Is there a bond in the 12oπ state of NH⁷⁺?

An electron in ℝ³ has H = −½Δ − 7/r_A − 1/r_B in atomic units, with A and B fixed R apart. In ξ = (r_A+r_B)/R and η = (r_B−r_A)/R, the level that becomes 12o in the united atom, 12oπ, has axial angular momentum m = 1, no node in ξ and 10 nodes in η. With its energy E(R), does W = E + 7/R have a well, or dip under its limit at infinite R?

Bounds are rounded outwards (lower ones down, upper ones up), with the well's depth rounded down and distances after "good to" up. The percentage comes from the printed numbers.

The levels 2pπ, 3dπ, … differ only in η nodes and never cross. At large R the first 10 go to A's n = 2 to 11, so 12oπ ends at −49/288 on A, with n = 12 and parabolic numbers n₁ = 0, n₂ = 10. There W ≈ −0.1701 + 6/R − 180/(7R²) − 671.5/R³ (uncertified), which repels at long range through the charges 1 and 6 of the fragments.

With E = −2p²/R², 2r_Ar_B(H−E) is the sum of X = −∂(ξ²−1)∂ + 1/(ξ²−1) + p²(ξ²−1) − 8Rξ on ξ > 1 and Y = −∂(1−η²)∂ + 1/(1−η²) + p²(1−η²) − 6Rη on |η| < 1. X's lowest eigenvalue α and Y's eleventh β grow with p and cancel at the level, so 12oπ lies above a trial energy exactly when α + β > 0 there. On Laguerre and Legendre series, X and Y are diagonal plus a sum of squares. Dropping the squares beyond a cut gives exact floors under α and β, and zeroing the coefficients beyond it gives ceilings.
An uncertified scan of the curve suggests three distances, and their energies the trial value W = −0.125005, where p² = 3.5R + 0.0625025R²:
R = 60, p² ≈ 435.01: α ≥ −421 and β ≥ 441, so α + β ≥ 20.
R = 80, p² ≈ 680.02: α ≤ −560.951 and β ≤ 560.947, so α + β ≤ −0.004.
R = 100, p² ≈ 975.03: α ≥ −701.157 and β ≥ 701.163, so α + β ≥ 0.006.
So W is under −0.125005 at 80 but above it at 60 and 100, and has a minimum between. Shorter cuts at N Laguerre and L Legendre terms show how many that takes:
N | L | W(60) ≥ | W(80) ≤ | W(100) ≥ | well? | time
2 | 23 | −0.253100 | −0.087515 | −1.471465 | undecided | 10 ms
2 | 26 | −0.149068 | −0.106151 | −0.879090 | undecided | 10 ms
2 | 29 | −0.127922 | −0.121042 | −0.431311 | undecided | 10 ms
2 | 32 | −0.125003 | −0.124858 | −0.248578 | undecided | 20 ms
3 | 35 | −0.111942 | −0.125008 | −0.125052 | undecided | 20 ms
4 | 35 | −0.111804 | −0.125011 | −0.124997 | yes | 20 ms

Closer triples narrow it. W(74) is at least 1.5×10⁻⁵ under W(72) and 5.1×10⁻⁶ under W(76). W(72.2) is at least 2.1×10⁻⁵ under W(72) and 6.5×10⁻⁷ under W(72.4). W(72.04) is at least 2.5×10⁻⁶ under W(72.02) and 6.6×10⁻⁸ under W(72.06). So a minimum lies within 0.02 of 72.04, where W ≤ −0.1250306.

Here are more enclosures along 12oπ. The kinetic energy T, and W's slope, which the virial theorem gives as −(W+T)/R from unrounded values, are uncertified.
R | E | W + 49/288 | T | slope
43 | [−0.2515, −0.2514] | [0.0814, 0.0816] | 0.147 | −0.0014
58 | [−0.2300, −0.2299] | [0.0608, 0.0610] | 0.185 | −0.0013
74 | [−0.219620, −0.219619] | [0.045113, 0.045115] | 0.125 | 2.8×10⁻⁶
90 | [−0.202779, −0.202778] | [0.045137, 0.045139] | 0.125 | 6.8×10⁻⁷
121 | [−0.182846, −0.182845] | [0.045144, 0.045146] | 0.125 | 2×10⁻⁹

To cover the gaps between these points, note that the product RE falls as R grows, with slope −T. So a floor under E at R keeps W ≥ −0.12506 inwards as far as (RE + 7)/(−0.12506):
E(121) ≥ −0.182846 gives RW ≥ −15.124366, good to 120.937.
E(120.937) ≥ −0.182876 gives RW ≥ −15.116474812, good to 120.874.
E(120.874) ≥ −0.182906 gives RW ≥ −15.108579844, good to 120.811.
E(120.811) ≥ −0.182936 gives RW ≥ −15.100681096, good to 120.748.
E(120.748) ≥ −0.182967 gives RW ≥ −15.092899316, good to 120.686.
E(120.686) ≥ −0.182996 gives RW ≥ −15.085055256, good to 120.623.
E(120.623) ≥ −0.183027 gives RW ≥ −15.077265821, good to 120.561.
E(120.561) ≥ −0.183057 gives RW ≥ −15.069534977, good to 120.499.
E(120.499) ≥ −0.183086 gives RW ≥ −15.061679914, good to 120.436.
E(120.436) ≥ −0.183117 gives RW ≥ −15.053879012, good to 120.374.
In all, 1235 steps reach 0, the shortest 0.016 long at R = 72.3.

So the least W for R ≤ 121 is in [−0.12506, −0.1250306], a gap of 81% of the depth 3.64×10⁻⁵ that comes next. Leaving the well outwards costs at least 3.64×10⁻⁵ hartree, as W(121) ≥ −0.1249942. Its bottom is at least 0.045 above −49/288, so this well is only metastable.